LiHe₂⁶⁺ as an equilateral triangle: a lower bound from the local energy of a combination of Slater functions

An electron moves around these fixed nuclei, with positions (x, y, z) in bohr:
  1: charge 3 at (0.193, 0, 0)
  2: charge 2 at (−0.326, 0.3, 0)
  3: charge 2 at (−0.326, −0.3, 0)
E is the ground-state energy. In atomic units, without the constant repulsion between the nuclei, H = −∇²/2 + V, where V is the sum over the nuclei of −(charge)/(distance from the nucleus). Write Δ for ∇².
A variational calculation with many Gaussians gives E ≈ −11.792 (computed). The task is to prove a lower bound without a basis set.

Terms that are alike share a coefficient, and are written as sums:
  Σ is over all the nuclei
  Σ_A is over nucleus 1
  Σ_B is over nuclei 2 and 3
  Σ_K is over the pairs (1, 2) and (1, 3), 0.60 apart
  Σ_L is over the pair (2, 3), 0.60 apart
Inside a sum, a is the electron's distance from the first nucleus and b from the second. So |∇a| = 1 and Δa = 2/a, and c = ∇a·∇b is the cosine of the angle between the directions to the two nuclei. Also r² = x² + y² + z².

For a positive function P, which may have cusps but no kink across a surface, the local energy of φ = P is
  W = Hφ/φ = V − ΔP/(2P).
For any state ψ, integration by parts gives ⟨ψ|H − W|ψ⟩ = ∫|∇ψ − ψ∇φ/φ|²/2 ≥ 0, so E ≥ inf W (Barta's inequality). If P is a linear combination of fixed functions, W ≥ a given bound is one linear constraint on the coefficients for each point, so the best bound comes from linear programs, and needs no integrals. Only a few constraints are active. Adding a multiple of f to P changes W at the rate ((V − W)f − Δf/2)/P. The sum of these rates, weighted by the active constraints' Lagrange multipliers, is the rate at which the best bound starts to change, so it gives the coefficient's sign. The exception is an f that outgrows P far away, as a negative coefficient would then make P negative. Limits are for ε → 0⁺. Where W diverges, the constraint is that its leading coefficient is not negative, and the rates are those of that coefficient. The rates use the printed coefficients. Multipliers and optimized values are only computed. The multipliers add up to 1, apart from those where W diverges, and negligible ones are left out. “Proved” means that P > 0 and W ≥ the bound were verified for all configurations by interval arithmetic on boxes, with 1/r as a coordinate far away, and with each pole bounded through its coefficient. Proved bounds are rounded down, and the gaps and their percentages come from the bounds and E as printed.

Far away, W tends to −k²/2 if P falls off as exp(−kr), so the bound can only approach E if k ≤ √(−2E) ≈ 4.86. Start with equal orbitals on all the nuclei, P = Σ(exp(−4.2a)). At a nucleus, W has a pole with coefficient 4.2/P minus the charge. For one nucleus of each kind:
  nucleus 1: P ≈ 1.161, coefficient 0.618
  nucleus 2: P ≈ 1.161, coefficient 1.618
No pole is negative, and E ≥ −17.3 is proved, which leaves a gap of 5.5 to the computed E. W is lowest at (−0.08, 0, 0), 0.27 from nucleus 1, which is constraint (1).

Each new term comes from a scan of simple ones, with exponents and constants sized from the variational calculation. Every candidate in turn is added, with all the coefficients roughly optimized, and is set aside if that fails or makes them very large. One of the rest is picked by how close its bound comes to the computed E, with a penalty for a long formula. The other candidates shown are sampled afterwards, favouring those that gain, but leaving out any that beat it or nearly tie. Pairs of the candidates shown are tried too, though some may be skipped. A pair is kept only if it looks clearly better than those tried that include the term picked and have no tiny coefficient. The search also tries dropping a term that it added earlier. These tries are reported only when they are adopted.

Round 1. About 80 candidates are tried for a term βf, including these:
  f = Σ_K(exp(−2.1a − 2.1b)), Δf = Σ_K((−4.2/a − 4.2/b + 8.82(1 + c)) exp(−2.1a − 2.1b)).
  f = Σ_B(a exp(−15a)), Δf = Σ_B((2/a − 60 + 225a) exp(−15a)).
  f = Σ_B(a exp(−4.2a)), Δf = Σ_B((2/a − 16.8 + 17.64a) exp(−4.2a)). It outgrows P far away, so β ≥ 0.
  f = Σ_K(exp(−4.2b)/(0.5 + a)), Δf = Σ_K((−8.4/(b(0.5 + a)) + 17.64/(0.5 + a) − 2/(a(0.5 + a)²) + 8.4c/(0.5 + a)² + 2/(0.5 + a)³) exp(−4.2b)).
  f = Σ_K(exp(−2.1a − 2.1b)/(a + b)), Δf = Σ_K((−4.2/(a(a + b)) − 4.2/(b(a + b)) + 8.82(1 + c)/(a + b) − 2/(a(a + b)²) − 2/(b(a + b)²) + 8.4(1 + c)/(a + b)² + 4(1 + c)/(a + b)³) exp(−2.1a − 2.1b)).
  f = exp(−6√(0.2 + r²)), Δf = (36r²/(0.2 + r²) + 6r²/((0.2 + r²)√(0.2 + r²)) − 18/√(0.2 + r²)) exp(−6√(0.2 + r²)).
With all the coefficients optimized again:
  f | rate at (1) | best β | bound
  Σ_K(exp(−2.1a − 2.1b)) | 5.2 | 1.4 | −13.9
  Σ_B(a exp(−15a)) | −0.15 | −6.0 | −16.4
  Σ_B(a exp(−4.2a)) | 0.46 | 0.73 | −17.1
  Σ_K(exp(−4.2b)/(0.5 + a)) | 3.2 | 1.1 | −15.7
  Σ_K(exp(−2.1a − 2.1b)/(a + b)) | 14 | 0.66 | −14.8
  exp(−6√(0.2 + r²)) | 1.4 | 3.2 | −14.4
Keep Σ_K(exp(−2.1a − 2.1b)), so that P = Σ(exp(−4.2a)) + β Σ_K(exp(−2.1a − 2.1b)).
With β = 1.4, E ≥ −14 is proved, which leaves a gap of 2.2.
At the optimum, the active constraints are:
  (1) (−0.29, 0, 0), 0.30 from nuclei 2 and 3: multiplier 1
  (2) (0.193 + ε, 0, 0), on nucleus 1: the coefficient of 1/ε in W, multiplier 2.3

Round 2. About 80 candidates are tried for a term γf, including these:
  f = Σ_L(exp(−0.84a − 3.36b) + exp(−3.36a − 0.84b)), Δf = Σ_L((−1.68/a − 6.72/b + 0.7056(17 + 8c)) exp(−0.84a − 3.36b) + (−6.72/a − 1.68/b + 0.7056(17 + 8c)) exp(−3.36a − 0.84b)).
  f = Σ_K(exp(−2.1a − 2.1b)/(a + b)).
  f = Σ_K((b² − a²) exp(−6b)), Δf = Σ_K((12a²/b − 36b − 36a² + 24ac + 36b²) exp(−6b)).
  f = Σ_B(a² exp(−15a)), Δf = Σ_B((6 − 90a + 225a²) exp(−15a)).
  f = Σ_K(exp(−2.1a − 4.2b)), Δf = Σ_K((−4.2/a − 8.4/b + 4.41(5 + 4c)) exp(−2.1a − 4.2b)).
  f = Σ_L((a − b)² exp(−2.1a − 2.1b)), Δf = Σ_L((4(a − b)/a − 4.2(a − b)²/a − 4(a − b)/b − 4.2(a − b)²/b + 4(1 − c) + 8.82(1 + c)(a − b)²) exp(−2.1a − 2.1b)).
  f = Σ_B(exp(−4.2a)/(0.5 + a)), Δf = Σ_B((−8.4/(a(0.5 + a)) + 17.64/(0.5 + a) − 2/(a(0.5 + a)²) + 8.4/(0.5 + a)² + 2/(0.5 + a)³) exp(−4.2a)).
With all the coefficients optimized again:
  f | best γ | bound
  Σ_L(exp(−0.84a − 3.36b) + exp(−3.36a − 0.84b)) | 0.096 | −13.80
  Σ_K(exp(−2.1a − 2.1b)/(a + b)) | 0.081 | −13.85
  Σ_K((b² − a²) exp(−6b)) | 0.40 | −13.44
  Σ_B(a² exp(−15a)) | −20 | −13.85
  Σ_K(exp(−2.1a − 4.2b)) | 0.79 | −13.79
  Σ_L((a − b)² exp(−2.1a − 2.1b)) | −4.8 | −12.95
  Σ_B(exp(−4.2a)/(0.5 + a)) | −0.20 | −13.45
Keep Σ_L((a − b)² exp(−2.1a − 2.1b)), so that P = Σ(exp(−4.2a)) + β Σ_K(exp(−2.1a − 2.1b)) + γ Σ_L((a − b)² exp(−2.1a − 2.1b)).
With γ = −4.8 and β = 1.1, E ≥ −12.98 is proved, which leaves a gap of 1.2.

Round 3. About 80 candidates are tried for a term δf, including these:
  f = Σ_K(exp(−3a − 3b)), Δf = Σ_K((−6/a − 6/b + 18 + 18c) exp(−3a − 3b)).
  f = x exp(−6√(0.2 + r²)), Δf = (36r²x/(0.2 + r²) + 6r²x/((0.2 + r²)√(0.2 + r²)) − 30x/√(0.2 + r²)) exp(−6√(0.2 + r²)).
  f = z² exp(−4.2√(0.5 + r²))/(0.5 + r²), Δf = (2/(0.5 + r²) − 29.4z²/((0.5 + r²)√(0.5 + r²)) − 14z²/(0.5 + r²)² + 17.64r²z²/(0.5 + r²)² + 21r²z²/((0.5 + r²)²√(0.5 + r²)) + 8r²z²/(0.5 + r²)³) exp(−4.2√(0.5 + r²)).
  f = Σ_K(exp(−0.84a − 3.36b)), Δf = Σ_K((−1.68/a − 6.72/b + 0.7056(17 + 8c)) exp(−0.84a − 3.36b)).
  f = Σ_B(exp(−4.2a)), Δf = Σ_B((17.64 − 8.4/a) exp(−4.2a)).
With all the coefficients optimized again:
  f | best δ | bound
  Σ_K(exp(−3a − 3b)) | 0.54 | −12.66
  x exp(−6√(0.2 + r²)) | 4.2 | −12.79
  z² exp(−4.2√(0.5 + r²))/(0.5 + r²) | −2.8 | −12.77
  Σ_K(exp(−0.84a − 3.36b)) | −0.59 | −12.25
  Σ_B(exp(−4.2a)) | −0.47 | −12.22
Keep Σ_B(exp(−4.2a)), so that P = Σ(exp(−4.2a)) + β Σ_K(exp(−2.1a − 2.1b)) + γ Σ_L((a − b)² exp(−2.1a − 2.1b)) + δ Σ_B(exp(−4.2a)).
With δ = −0.47, γ = −1.5 and β = 1.5, E ≥ −12.24 is proved, which leaves a gap of 0.45.
At the optimum, the active constraints are:
  (1) (0.1, 0, 0.22), 0.24 from nucleus 1: multiplier 0.61
  (2) (−0.437, 0.222, 0.097), 0.17 from nucleus 2: multiplier 0.25
  (3) (−0.12, 0, 0.23), 0.39 from nucleus 1: multiplier 0.14

Round 4. So far k = 4.2. Try other values in P = Σ(exp(−ka)) + β Σ_K(exp(−0.5ka − 0.5kb)) + γ Σ_L((a − b)² exp(−0.5ka − 0.5kb)) + δ Σ_B(exp(−ka)), optimizing the coefficients for each:
  k = 3.4: −15.25
  k = 3.8: −13.38
  k = 4.2: −12.22
  k = 4.5: −12.41
  k = 4.8: −13.07
So k stays at 4.2.

Round 5. About 80 candidates are tried for a term ηf, including these:
  f = Σ_A(a² exp(−15a)), Δf = Σ_A((6 − 90a + 225a²) exp(−15a)).
  f = x exp(−6√(0.2 + r²)).
  f = Σ_K(exp(−0.84a − 3.36b)).
  f = Σ_K(b exp(−4.2a)), Δf = Σ_K((2/b − 8.4b/a + 17.64b − 8.4c) exp(−4.2a)). It outgrows P far away, so η ≥ 0.
  f = y² exp(−4.2√(0.5 + r²))/(0.5 + r²), Δf = (2/(0.5 + r²) − 29.4y²/((0.5 + r²)√(0.5 + r²)) − 14y²/(0.5 + r²)² + 17.64r²y²/(0.5 + r²)² + 21r²y²/((0.5 + r²)²√(0.5 + r²)) + 8r²y²/(0.5 + r²)³) exp(−4.2√(0.5 + r²)).
  f = Σ_K((b − a) exp(−4.2b)), Δf = Σ_K((−2/a + 2/b − 16.8 + 8.4a/b − 17.64a + 17.64b + 8.4c) exp(−4.2b)).
With all the coefficients optimized again:
  f | rates at (1), (2), (3) | weighted sum | best η | bound
  Σ_A(a² exp(−15a)) | 0.025, −0.0016, −0.010 | 0.013 | 1.3 | −12.21
  x exp(−6√(0.2 + r²)) | 0.078, −0.022, −0.11 | 0.027 | no gain (meaning under about 1% of what is left to gain)
  Σ_K(exp(−0.84a − 3.36b)) | −0.99, 1.7, −0.24 | −0.21 | −0.22 | −12.20
  Σ_K(b exp(−4.2a)) | −0.53, −0.90, −1.6 | −0.77 | no gain
  y² exp(−4.2√(0.5 + r²))/(0.5 + r²) | −0.076, −0.026, −0.082 | −0.064 | −2.0 | −12.10
  Σ_K((b − a) exp(−4.2b)) | 0.63, −4.5, 1.7 | −0.50 | −0.072 | −12.20
Keep y² exp(−4.2√(0.5 + r²))/(0.5 + r²), so that P = Σ(exp(−4.2a)) + β Σ_K(exp(−2.1a − 2.1b)) + γ Σ_L((a − b)² exp(−2.1a − 2.1b)) + δ Σ_B(exp(−4.2a)) + ηy² exp(−4.2√(0.5 + r²))/(0.5 + r²).
With η = −2, δ = −0.44, γ = −1.6 and β = 1.45, E ≥ −12.11 is proved, which leaves a gap of 0.32.
At the optimum, the active constraints are:
  (1) (0.14, 0, 0.2), 0.21 from nucleus 1: multiplier 0.42
  (2) (−0.35, 0.22, 0.21), 0.23 from nucleus 2: multiplier 0.42
  (3) (0.11, 0.49, 0), 0.48 from nucleus 2: multiplier 0.16

Round 6. About 70 candidates are tried for a term ζf, including these:
  f = Σ_K((a − b)² exp(−2.1a − 2.1b)), Δf = Σ_K((4(a − b)/a − 4.2(a − b)²/a − 4(a − b)/b − 4.2(a − b)²/b + 4(1 − c) + 8.82(1 + c)(a − b)²) exp(−2.1a − 2.1b)).
  f = Σ_L(exp(−2.1a − 4.2b) + exp(−4.2a − 2.1b)), Δf = Σ_L((−4.2/a − 8.4/b + 4.41(5 + 4c)) exp(−2.1a − 4.2b) + (−8.4/a − 4.2/b + 4.41(5 + 4c)) exp(−4.2a − 2.1b)).
  f = Σ_K(exp(−2.1a − 2.1b)/(a + b)).
  f = Σ_B(a exp(−6a)), Δf = Σ_B((2/a − 24 + 36a) exp(−6a)).
  f = Σ_K(exp(−7.5a − 7.5b)), Δf = Σ_K((−15/a − 15/b + 112.5(1 + c)) exp(−7.5a − 7.5b)).
  f = z² exp(−6√(0.5 + r²)), Δf = (2 + 36r²z²/(0.5 + r²) + 6r²z²/((0.5 + r²)√(0.5 + r²)) − 42z²/√(0.5 + r²)) exp(−6√(0.5 + r²)).
  f = Σ_K(a exp(−4.2b)), Δf = Σ_K((2/a − 8.4a/b + 17.64a − 8.4c) exp(−4.2b)). It outgrows P far away, so ζ ≥ 0.
With all the coefficients optimized again:
  f | rates at (1), (2), (3) | weighted sum | best ζ | bound
  Σ_K((a − b)² exp(−2.1a − 2.1b)) | 0.21, 0.15, −0.44 | 0.081 | 0.29 | −12.09
  Σ_L(exp(−2.1a − 4.2b) + exp(−4.2a − 2.1b)) | −0.64, 1.1, −0.50 | 0.11 | no gain
  Σ_K(exp(−2.1a − 2.1b)/(a + b)) | −0.77, −1.2, −0.84 | −0.96 | −0.048 | −12.07
  Σ_B(a exp(−6a)) | −0.31, 0.76, 0.095 | 0.20 | 0.10 | −12.09
  Σ_K(exp(−7.5a − 7.5b)) | −0.11, −0.096, −0.065 | −0.097 | −0.65 | −12.05
  z² exp(−6√(0.5 + r²)) | −0.0036, −0.0039, −0.012 | −0.0051 | −7.0 | −12.07
  Σ_K(a exp(−4.2b)) | −1.04, 0.913, −0.406 | −0.12 | no gain
Keep Σ_K(exp(−7.5a − 7.5b)), so that P = Σ(exp(−4.2a)) + β Σ_K(exp(−2.1a − 2.1b)) + γ Σ_L((a − b)² exp(−2.1a − 2.1b)) + δ Σ_B(exp(−4.2a)) + ηy² exp(−4.2√(0.5 + r²))/(0.5 + r²) + ζ Σ_K(exp(−7.5a − 7.5b)).
With ζ = −0.65, η = −2, δ = −0.44, γ = −1.64 and β = 1.5, E ≥ −12.06 is proved, which leaves a gap of 0.27.
At the optimum, the active constraints are:
  (1) (−0.38, 0.22, 0.19), 0.21 from nucleus 2: multiplier 0.46
  (2) (0.14, 0, 0.16), 0.17 from nucleus 1: multiplier 0.23
  (3) (0.03, 0, 0), 0.16 from nucleus 1: multiplier 0.17
  (4) (0.12, 0.52, 0), 0.50 from nucleus 2: multiplier 0.14

Round 7. About 70 candidates are tried for a term κf, including these:
  f = Σ_L((a − b) exp(−4.2a) + (b − a) exp(−4.2b)), Δf = Σ_L((2/a − 2/b − 16.8 + 8.4b/a + 17.64a − 17.64b + 8.4c) exp(−4.2a) + (−2/a + 2/b − 16.8 + 8.4a/b − 17.64a + 17.64b + 8.4c) exp(−4.2b)).
  f = Σ_K((b² − a²) exp(−15b)), Δf = Σ_K((30a²/b − 90b − 225a² + 60ac + 225b²) exp(−15b)).
  f = Σ_K(exp(−4.2b)/(0.5 + a)).
  f = x² exp(−6√(0.5 + r²)), Δf = (2 + 36r²x²/(0.5 + r²) + 6r²x²/((0.5 + r²)√(0.5 + r²)) − 42x²/√(0.5 + r²)) exp(−6√(0.5 + r²)).
  f = z² exp(−6√(0.5 + r²)).
  f = Σ_A(a² exp(−6a)), Δf = Σ_A((6 − 36a + 36a²) exp(−6a)).
With all the coefficients optimized again:
  f | rates at (1), (2), (3), (4) | weighted sum | best κ | bound
  Σ_L((a − b) exp(−4.2a) + (b − a) exp(−4.2b)) | 0.44, 0.33, 0.68, −0.029 | 0.39 | 0.14 | −11.997
  Σ_K((b² − a²) exp(−15b)) | 1.0, −0.0037, −0.00051, 0.017 | 0.46 | 0.041 | −12.027
  Σ_K(exp(−4.2b)/(0.5 + a)) | 1.4, −1.7, −0.86, −0.49 | 0.038 | no gain
  x² exp(−6√(0.5 + r²)) | 0.0068, −0.0071, −0.0097, −0.0094 | −0.0015 | −5.1 | −12.041
  z² exp(−6√(0.5 + r²)) | −0.0049, −0.0063, −0.0099, −0.012 | −0.0071 | −6.5 | −12.009
  Σ_A(a² exp(−6a)) | −0.037, −0.25, −0.24, 0.16 | −0.093 | −0.59 | −12.016
Keep Σ_L((a − b) exp(−4.2a) + (b − a) exp(−4.2b)), so that P = Σ(exp(−4.2a)) + β Σ_K(exp(−2.1a − 2.1b)) + γ Σ_L((a − b)² exp(−2.1a − 2.1b)) + δ Σ_B(exp(−4.2a)) + ηy² exp(−4.2√(0.5 + r²))/(0.5 + r²) + ζ Σ_K(exp(−7.5a − 7.5b)) + κ Σ_L((a − b) exp(−4.2a) + (b − a) exp(−4.2b)).
With κ = 0.14, ζ = −0.7, η = −2, δ = −0.475, γ = −0.87 and β = 1.52, E ≥ −12.01 is proved, which leaves a gap of 0.22.

In all, P = Σ(exp(−4.2a)) + 1.52 Σ_K(exp(−2.1a − 2.1b)) − 0.87 Σ_L((a − b)² exp(−2.1a − 2.1b)) − 0.475 Σ_B(exp(−4.2a)) − 2y² exp(−4.2√(0.5 + r²))/(0.5 + r²) − 0.7 Σ_K(exp(−7.5a − 7.5b)) + 0.14 Σ_L((a − b) exp(−4.2a) + (b − a) exp(−4.2b))
gives E ≥ −12.01. The gap is 1.8% of the binding energy, −E.